Interstitial ordering on the fcc lattice, with a hard core, V₆ and V₇

The infinite fcc lattice consists of the integer points (x, y, z) with x + y + z even, with metric R² = x² + y² + z². Each site has an occupation n = 0 or 1, and H = Σ V nᵢnⱼ, counting each pair once, with couplings labelled by symmetry class. No two particles may form a pair of class 1, 2, 3 or 4. The particles model guest atoms in the octahedral holes of an fcc host, ignoring any lower symmetry of the host.

class | R² | example | pairs per site
1 | 2 | (0,0,0) to (1,1,0) | 6
2 | 4 | (0,0,0) to (2,0,0) | 3
3 | 6 | (0,0,0) to (2,1,1) | 12
4 | 8 | (0,0,0) to (2,2,0) | 6
6 | 12 | (0,0,0) to (2,2,2) | 4
7 | 14 | (0,0,0) to (3,2,1) | 24

Bound the least energy per site E₀ at each filling θ from 0 to close packing, for (V₆, V₇) = (−5, 2), (5, −3) and (3, 1).

With spatial averages θ = ⟨n⟩ and P = ⟨nᵢnⱼ⟩, the energy per site is E = 4V₆P₆ + 24V₇P₇. An inequality that holds in every state of a small cluster can be averaged over all the cluster's symmetry images. That makes it a linear constraint on these moments in any configuration, periodic or not. Below, a, b, c, … are the values on a cluster's sites, in order, and brackets give the classes of their pairs. Coexisting domains of two structures attain the chord between their points (θ, E). Kanamori's method proves a chord to be E₀ by writing E minus the chord as a sum of nonnegative terms.

For (−5, 2), E = −20P₆ + 48P₇. A search of periodic cells suggests these structures, with moments (θ, P₆, P₇):
I: the empty lattice; (0, 0, 0); E = 0
II: particles only at (0,0,0), with periods (2,2,2), (2,−2,2), (−2,2,2) (16-site cell); (1/16, 1/16, 0); E = −5/4
III: particles only where 4x − y + 3z ≡ 0 mod 13 (13-site cell); (1/13, 1/52, 1/104); E = 1/13

On the pair a (0,0,0), b (2,2,2) [in class 6], L₁ = ⟨a(1−b)⟩ = θ − P₆ ≥ 0.
Chord I–II is exact, as E + 20θ = 20L₁ + 48P₇ ≥ 0.
On the 17-site cluster a (1,0,−1), b (0,1,−1), c (2,1,−1), d (1,2,−1), e (1,−1,0), f (0,0,0), g (2,0,0), k (−1,1,0), l (1,1,0), m (0,2,0), o (2,2,0), p (1,0,1), r (0,1,1), s (2,1,1), t (1,2,1), u (0,0,2), v (1,1,2), add these lines, whose means follow the arrows:
  6u − (a + b + c + d + e + f + g + k + l + m + o + p + r + s + t + v) → −10θ
  −6ou → −6P₆
  −6(cu + du) → −12P₇
  av + bv + ck + cv + de + dv + em + eo + et + gk + ko + ks − 6(au + bu) → 0, in a further class 5, with R² = 10
Over 35 allowed states the least sum is −1, so L₂ = 1 − 10θ − 6P₆ − 12P₇ ≥ 0.
On a (0,−1,−1), b (−1,0,−1), c (1,0,−1), d (0,1,−1), e (1,−1,0), f (0,0,0), g (2,0,0), k (−1,1,0), l (1,1,0), m (0,2,0), o (2,2,0), p (0,−1,1), r (−1,0,1), s (1,0,1), t (0,1,1), u (2,1,1), v (1,2,1), w (0,0,2), β (1,1,2), add:
  7w − 2(a + b + c + d + e + f + g + k + l + m + o + p + r + s + t + u + v + β) → −29θ
  2(au + bv) − 7ow → −3P₆
  9(ao + bo) + 2(av + aβ + bu + bβ + op + or) → 30P₇
  2(am + bg + cβ + dβ + em + eo + ev + gk + gr + ko + ku + mp + pv + ru) − 7(aw + bw + cw + dw) → 0, in class 5
Over 51 allowed states the least sum is −2, so L₃ = 2 − 29θ − 3P₆ + 30P₇ ≥ 0.
Chord II–III is exact, as E − (92θ − 7) = (19/9)L₂ + (22/9)L₃ ≥ 0.
On a (1,0,−1), b (0,1,−1), c (2,1,−1), d (1,2,−1), e (0,0,0), f (2,0,0), g (1,1,0), k (0,2,0), l (2,2,0), m (1,0,1), o (0,1,1), p (2,1,1), r (1,2,1) [all pairs excluded], only one particle fits, so L₄ = 1 − 13θ ≥ 0.
Also 1/13 − θ = (1/13)L₄, so III is close-packed.

So at chemical potential μ the ground state has θ = 1/16 for −20 < μ < 92. A linear program at fixed θ also bounds E₀, starting from the range that the one-site moment leaves each term alone (Fréchet's inequalities). The table gives its bound at the θ of II and III as larger clusters are admitted, and the worst gap there, relative to |E| = 5/4 of II.

θ | 1/16 | 1/13 | gap
each term alone (Fréchet) | −5/4 | −20/13 | 129%
plus L on ≤ 13 sites | −5/4 | −20/13 | 129%
plus L on ≤ 17 sites | −5/4 | −10/13 | 68%
plus L on ≤ 19 sites | −5/4 | 1/13 | 0

For (5, −3), E = 20P₆ − 72P₇. The candidates are:
I: θ = 0, E = 0
IV: particles only where 6x + 5y + 3z ≡ 0 mod 15 (15-site cell); (1/15, 0, 1/90); E = −4/5
V: particles only at (0,0,0), with periods (3,−1,0), (1,0,3), (0,3,−1) (14-site cell); (1/14, 0, 1/112); E = −9/14
III: θ = 1/13, E = −4/13

On a (2,−1,−1), b (1,0,−1), c (0,1,−1), d (−1,2,−1), e (1,−1,0), f (2,0,0), g (−1,1,0), k (0,2,0), l (0,−1,1), m (−1,0,1), o (2,1,1), p (1,2,1), r (−1,−1,2), s (0,0,2), t (1,1,2), u (2,2,2), add:
  a + d + r + u → 4θ
  −(ag + ak + am + ap + as + at + br + bu + cr + cu + de + df + dl + do + ds + dt + eu + fr + gu + kr + lu + mu + or + pr) → −24P₇
Over 76 allowed states the least sum is 0, so L₅ = θ − 6P₇ ≥ 0.
Chord I–IV is exact, as E + 12θ = 12L₅ + 20P₆ ≥ 0.
On a (1,0,−1), b (0,1,−1), c (2,1,−1), d (1,2,−1), e (1,−1,0), f (0,0,0), g (2,0,0), k (1,1,0), l (0,2,0), m (2,2,0), o (0,−1,1), p (2,−1,1), r (1,0,1), s (0,1,1), t (2,1,1), u (1,2,1), v (0,0,2), w (2,0,2), β (1,1,2), add:
  7d − (a + b + c + e + f + g + k + l + m + o + p + r + s + t + u + v + w + β) → −11θ
  bp + co + lw + mv → 4P₆
  bw + cv + lp + mo − 7(do + dp + dv + dw) → −24P₇
  av + aw + aβ + bv + bβ + cw + cβ + el + em + eu + lo + mp + ou + pu − 7(de + dβ) → 0, in class 5
Over 48 allowed states the least sum is −1, so L₆ = 1 − 11θ + 4P₆ − 24P₇ ≥ 0.
Chord IV–V is exact, as E − (33θ − 3) = 3L₆ + 8P₆ ≥ 0.
On a (0,0,0), b (2,0,0), c (1,1,0), d (0,2,0), e (2,2,0), f (1,0,1), g (0,1,1), k (2,1,1), l (1,2,1), m (0,0,2), o (2,0,2), p (1,1,2), r (0,2,2), s (2,2,2) [87 pairs excluded; as, br, do, em in class 6], the integer N = a+b+c+d+e+f+g+k+l+m+o+p+r+s has ⟨N⟩ = 14θ and ⟨N²⟩ = 14θ + 8P₆, so (N−1)(N−2) ≥ 0 gives L₇ = 1 − 14θ + 4P₆ ≥ 0.
Chord V–III is exact, as E − (61θ − 5) = 3L₆ + 2L₇ ≥ 0.
So θ = 1/15 for −12 < μ < 33 and θ = 1/14 for 33 < μ < 61.

For (3, 1), E = 12P₆ + 24P₇. The candidates are:
I: θ = 0, E = 0
VI: particles only at (0,0,0), with periods (1,0,3), (−1,3,0), (4,0,0) (18-site cell); (1/18, 0, 0); E = 0
VII: particles only where 3x − 6y − z ≡ 0 mod 15 (15-site cell); (1/15, 0, 1/360); E = 1/15
V: θ = 1/14, E = 3/14
III: θ = 1/13, E = 6/13

Chord I–VI is exact, as E = 12P₆ + 24P₇ ≥ 0.
On a (1,0,−1), b (0,1,−1), c (2,1,−1), d (1,2,−1), e (1,−1,0), f (0,0,0), g (2,0,0), k (−1,1,0), l (1,1,0), m (0,2,0), o (2,2,0), p (0,−1,1), r (2,−1,1), s (−1,0,1), t (1,0,1), u (0,1,1), v (2,1,1), w (1,2,1), β (1,−1,2), γ (0,0,2), ζ (2,0,2), η (1,1,2), κ (0,2,2), ξ (2,2,2), add:
  −3(w + η) − 4(b + f + g + l + m + o + p + t + u + v + γ + ζ + κ + ξ) → −62θ
  4(fξ + gκ + mζ + oγ) → 16P₆
  4(aκ + aξ + bζ + bξ + eκ + eξ + kζ + kξ + op + os + pξ + sξ) → 48P₇
  4(bγ + bκ + mp + pκ) + 3(bη + pw) − (aη + cη + dη + ew + rw + wβ) − 4(aβ + ck + de + rs) → 0, in class 5
Over 128 allowed states the least sum is −4, so L₈ = 2 − 31θ + 8P₆ + 24P₇ ≥ 0.
Chord VI–VII is not proved: E − (6θ − 12/31) = (6/31)L₈ + (324/31)P₆ + (600/31)P₇ ≥ 0 falls 5/93 short, at moments (2/31, 0, 0) for which no structure was found.
Chord VII–V is exact, as E − (31θ − 2) = L₈ + 4P₆ ≥ 0.
Chord V–III is exact, as E − (45θ − 3) = (1/3)L₆ + (4/3)L₈ ≥ 0.
So θ = 1/14 for 31 < μ < 45. This leaves out the structures next to an unproved chord.

The searches whose results were kept took 2 s, with candidate clusters and inequalities already listed.